Certified bond orders and charges of indole in the Hubbard model

The molecule is C₈H₇N, with the SMILES c1ccc2[nH]ccc2c1. Its nine heavy atoms, numbered in that order, have one π orbital each, and the 10 bonds are 1–2–…–9, 1–9 and 4–8. The Hamiltonian is H = −t Σ hᵢⱼ + Σ εᵢnᵢ + U Σ nᵢ↑nᵢ↓, where hᵢⱼ = Σσ (c†ᵢσ cⱼσ + h.c.) hops along a bond. Here t = 1 and U = 2, so energies are in units of t. The site energy εᵢ is −2.5 on nitrogen 5, and 0 elsewhere.

Consider the lowest state of this finite lattice model with 10 π electrons and total spin S = Sᶻ = 0, or the equal mixture if there are several. We bound its expectation values of 12 local operators X, such as h₆₇, n₅, n₆↑n₆↓ and S₆·S₇. A bond's order is ⟨hᵢⱼ⟩/2.

Bounds are rounded outwards (lower ones down, upper ones up). Ratios and percentages come from the printed numbers.

The Hückel levels are −3.269, −1.950, −1.356, −0.888, −0.615, 0.834, 1.123, 1.470 and 2.154, so 10 free electrons close a shell below a gap of 1.449. Atom by atom, the frontier orbitals are (0.01, −0.38, −0.24, 0.23, 0.16, −0.53, −0.48, 0.23, 0.39) at −0.615 and (0.10, 0.39, −0.43, −0.03, 0.16, −0.51, 0.26, 0.29, −0.47) at 0.834. A Lanczos vector of spin 0 over 15,876 determinants shows that the lowest singlet has ⟨H⟩ ≤ −10.8874, against −10.3540 for the best determinant found, a correlation energy of 0.5334. So that singlet's ⟨X⟩ lies between the least and greatest values over all moments that obey its ceiling on ⟨H⟩, make ⟨A†B⟩ a positive semidefinite matrix, and have ⟨A†Z⟩ = 0 for Z = Σnᵢ − 10 and the total Sᶻ and S⁺. They are also invariant under spin rotations. A and B run over 1, cᵢσ, nᵢ, nᵢ↑nᵢ↓, cᵢ↑cᵢ↓ and the spins Sᵢ and the families below, together with adjoints, spin-rotated images and i ↔ j.

level | added | moments | ⟨H⟩ ≥ | room under the ceiling | room/correlation energy | seconds for all X
1 | nᵢ↓cᵢ↑ on the 9 atoms | 378 | −11.1615 | 0.2741 | 51% | 2.9
2 | Sᶻᵢcⱼ↑ + S⁻ᵢcⱼ↓ on the 10 bonds | 825 | −11.0055 | 0.1181 | 22% | 12
3 | c†ᵢσ cⱼσ′ and cᵢσ cⱼσ′ on the 10 bonds; c†ⱼ↓cᵢ↑cᵢ↓ on the 10 bonds | 1948 | −10.9769 | 0.0895 | 17% | 97
4 | stationarity conditions, ⟨[H, A†B]⟩ = 0, true of any eigenstate, for A and B of the form cᵢ↑ or nᵢ↓cᵢ↑ | 2036 | −10.9752 | 0.0878 | 16% | 120

Each end of each interval on ⟨X⟩ has its own verified certificate.

X | free electrons | level 1 | level 2 | level 3 | level 4 | trial state
h₁₂ | 1.268 | [0.52, 1.69] | [0.77, 1.55] | [0.834, 1.500] | [0.976, 1.360] | 1.185
h₁₉ | 1.403 | [0.64, 1.77] | [0.91, 1.65] | [0.979, 1.603] | [1.116, 1.484] | 1.342
h₂₃ | 1.379 | [0.61, 1.75] | [0.90, 1.63] | [0.961, 1.588] | [1.102, 1.465] | 1.328
h₄₅ | 0.681 | [0.20, 1.27] | [0.42, 1.11] | [0.472, 1.068] | [0.656, 0.883] | 0.775
h₆₇ | 1.660 | [0.80, 1.85] | [1.13, 1.77] | [1.193, 1.738] | [1.324, 1.613] | 1.529
h₆₇ − h₄₅ | 0.979 | [−0.13, 1.42] | [0.21, 1.19] | [0.287, 1.137] | [0.508, 0.901] | 0.754
n₄ | 0.980 | [0.66, 1.36] | [0.78, 1.24] | [0.808, 1.206] | [0.946, 1.065] | 1.007
n₅ | 1.806 | [1.42, 1.95] | [1.53, 1.89] | [1.564, 1.870] | [1.677, 1.782] | 1.739
n₅↑n₅↓ | 0.816 | [0.44, 0.95] | [0.56, 0.89] | [0.586, 0.873] | [0.687, 0.792] | 0.749
n₆↑n₆↓ | 0.225 | [0.01, 0.42] | [0.05, 0.33] | [0.071, 0.309] | [0.137, 0.227] | 0.181
S₄·S₅ | −0.043 | [−0.46, 0.46] | [−0.185, 0.011] | [−0.159, 0.000] | [−0.124, −0.021] | −0.065
S₆·S₇ | −0.258 | [−0.66, 0.66] | [−0.51, −0.18] | [−0.479, −0.215] | [−0.404, −0.269] | −0.354

Level 2 proves that bond 6–7 has a higher order than 4–5. Level 4 proves that the interaction lowers ⟨S₆·S₇⟩. No level proves that the interaction lowers ⟨n₆↑n₆↓⟩, as in the trial state. Subtracting level 4's intervals of h₆₇ and h₄₅ would give [0.441, 0.957], 1.31 times as wide as bounding the difference itself. Stationarity narrows the intervals by 35% for S₄·S₅ up to 70% for n₄.

A worse trial state raises the ceiling. At level 3 the interval for h₄₅ then grows like this:

ceiling raised by | room | interval | width/√room
0 | 0.0895 | [0.472, 1.068] | 2.0
0.09 | 0.1795 | [0.338, 1.181] | 2.0
0.3 | 0.3895 | [0.114, 1.355] | 2.0
1 | 1.0895 | [−0.375, 1.679] | 2.0

From the first row to the third, the width goes as the room to the power 0.50, near the ½ expected if the least energy at fixed ⟨X⟩ is quadratic in ⟨X⟩.